A moment hierarchy for spins 1/2 on a pentakis dodecahedron

All 32 sites have spin s = 1/2. H = Σ J Sᵢ·Sⱼ over 90 bonds:
J = 1 on the path 1–2–…–32, 1–4, 1–5, 1–16, 1–17, 2–4, 2–10, 2–15, 2–16, 3–7, 3–9, 3–10, 4–6, 4–7, 5–17, 5–18, 5–19, 6–19, 6–20, 7–9, 7–20, 8–12, 8–20, 8–22, 9–11, 9–12, 10–14, 10–15, 11–13, 11–14, 12–22, 12–23, 13–23, 13–31, 13–32, 14–29, 14–31, 15–29, 16–28, 16–29, 17–27, 17–28, 18–25, 18–27, 19–21, 19–25, 20–22, 21–24, 21–25, 22–24, 23–32, 24–26, 24–32, 25–27, 26–30, 26–32, 27–30, 28–30, 29–31, 30–32
It has 4.3×10⁹ states and 120 site symmetries. Enclose its ground-state energy E₀.

Bounds are rounded outwards (lower ones down, upper ones up). Gaps and percentages come from the printed bounds.

Luttinger–Tisza. As a matrix, J + diag(μ) ⪰ 0 for μ = 2.77 on {1,3,6,8,11,15,18,21,23,26,28,31} and 2.43 on {2,4,5,7,9,10,12,13,14,16,17,19,20,22,24,25,27,29,30,32}. Then H + ½Σ μSᵢ² is a sum of squares, and E₀ ≥ −½Σ μ s(s+1) = −½(12×2.77×0.75 + 20×2.43×0.75) ≥ −30.690. With s² instead, unentangled states have ⟨H⟩ ≥ −10.230.

Or split H into solvable pieces and their symmetry images, and add up the minima. S(A) sums the spins on the sites A:
  0.25 S(1,2,4)² ≥ 0.25×(1/2)×(3/2) = 0.1875 [60 images]
Pairs in several pieces get their full J: 2×0.5 = 1 on 1–2, 2–4 (and pairs equivalent by symmetry). Subtract the squares' s(s+1) terms, 45×0.75 = 33.75. So E₀ ≥ 60×0.1875 − 33.75 = −22.5. Luttinger–Tisza's optimum would make 0.25 S(1,2,4)² ≈ 0.05, below its minimum.

Singlets on 1–2, 3–9, 4–7, 5–19, 6–20, 8–22, 10–15, 11–13, 12–23, 14–29, 16–28, 17–27, 18–25, 21–24, 26–30, 31–32 give E₀ ≤ −16×0.75 = −12.

Matrix-product states of spin 0 keeping 10, 30, 100 and 300 multiplets (67 s) certify E₀ ≤ −15.865, −16.348, −16.709 and −16.856. From below, minimize ⟨H⟩ over moments that obey ⟨O†O⟩ ≥ 0 for O in a growing span of operators, and two commutator conditions that any ground state meets. Quadratics are Sᵢ·Sⱼ, Sᵢ×Sⱼ and the symmetric traceless tensors SᵢᵃSⱼᵇ. Gaps are relative to the best trial energy, −16.856:
  the identity and the 32 spins, which is Luttinger–Tisza with the best μ (12 moments, <0.1 s): E₀ ≥ −30.641, gap 82%
  + quadratics on the 90 bonds (133 moments, 0.3 s): E₀ ≥ −18.701, gap 11%
  + quadratics on 240 pairs within distance 2 (624 moments, 2 s): E₀ ≥ −18.461, gap 9.5%
  + quadratics on all 496 pairs (1052 moments, 14 s): E₀ ≥ −18.408, gap 9.2%
  + ⟨[H, Sᵢ·Sⱼ×Sₖ]⟩ = 0 (1052 moments, 13 s): E₀ ≥ −18.394, gap 9.1%
  + ⟨[O†, [H, O]]⟩ ≥ 0 (1052 moments, 40 s): E₀ ≥ −18.152, gap 7.7%
  + Sᵢ(Sⱼ·Sₖ) and Sᵢ·Sⱼ×Sₖ on connected sites (5339 moments, 200 s): E₀ ≥ −17.564, gap 4.2%
So −0.5489 ≤ E₀/32 ≤ −0.5267. Entanglement gains at least −10.23 + 16.856 = 6.626, and the enclosure's width, 0.708, is 11% of that.

The quadratics gain 12.233 in reaching −18.408. That bound barely changes without Sᵢ·Sⱼ, barely changes without Sᵢ×Sⱼ and barely changes without the tensors.

Uncertified mean ⟨Sᵢ·Sⱼ⟩ in the last relaxation (trial state in brackets), for 396 of the 496 pairs:
  distance 1: −0.226 (−0.220) on 60 pairs like 1–2, −0.134 (−0.123) on 30 pairs like 2–4
  distance 2: 0.128 (0.112) on 30 pairs like 1–3, −0.011 (−0.011) on 60 pairs like 1–7, 0.094 (0.080) on 60 pairs like 2–5
  distance 3: 0.059 (0.045) on 30 pairs like 1–8, −0.085 (−0.066) on 60 pairs like 1–9
  distance 4: −0.016 (−0.013) on 60 pairs like 1–12
  distance 5: 0.007 (0.014) on 6 pairs like 1–23
The pieces' gap of 33% arises as the trial state's unrounded correlations give 0.25 S(1,2,4)² ≈ 0.28 against 0.1875.

With ⟨H⟩ at most the trial energy, quadratics and commutators certify that in any ground state ⟨Sᵢ·Sⱼ⟩, averaged over the 30 pairs like 2–4, is in [−0.275, −0.004], out of [−0.75, 0.25]. Likewise S(S+1) ≤ 10.3, so the total spin is at most 2.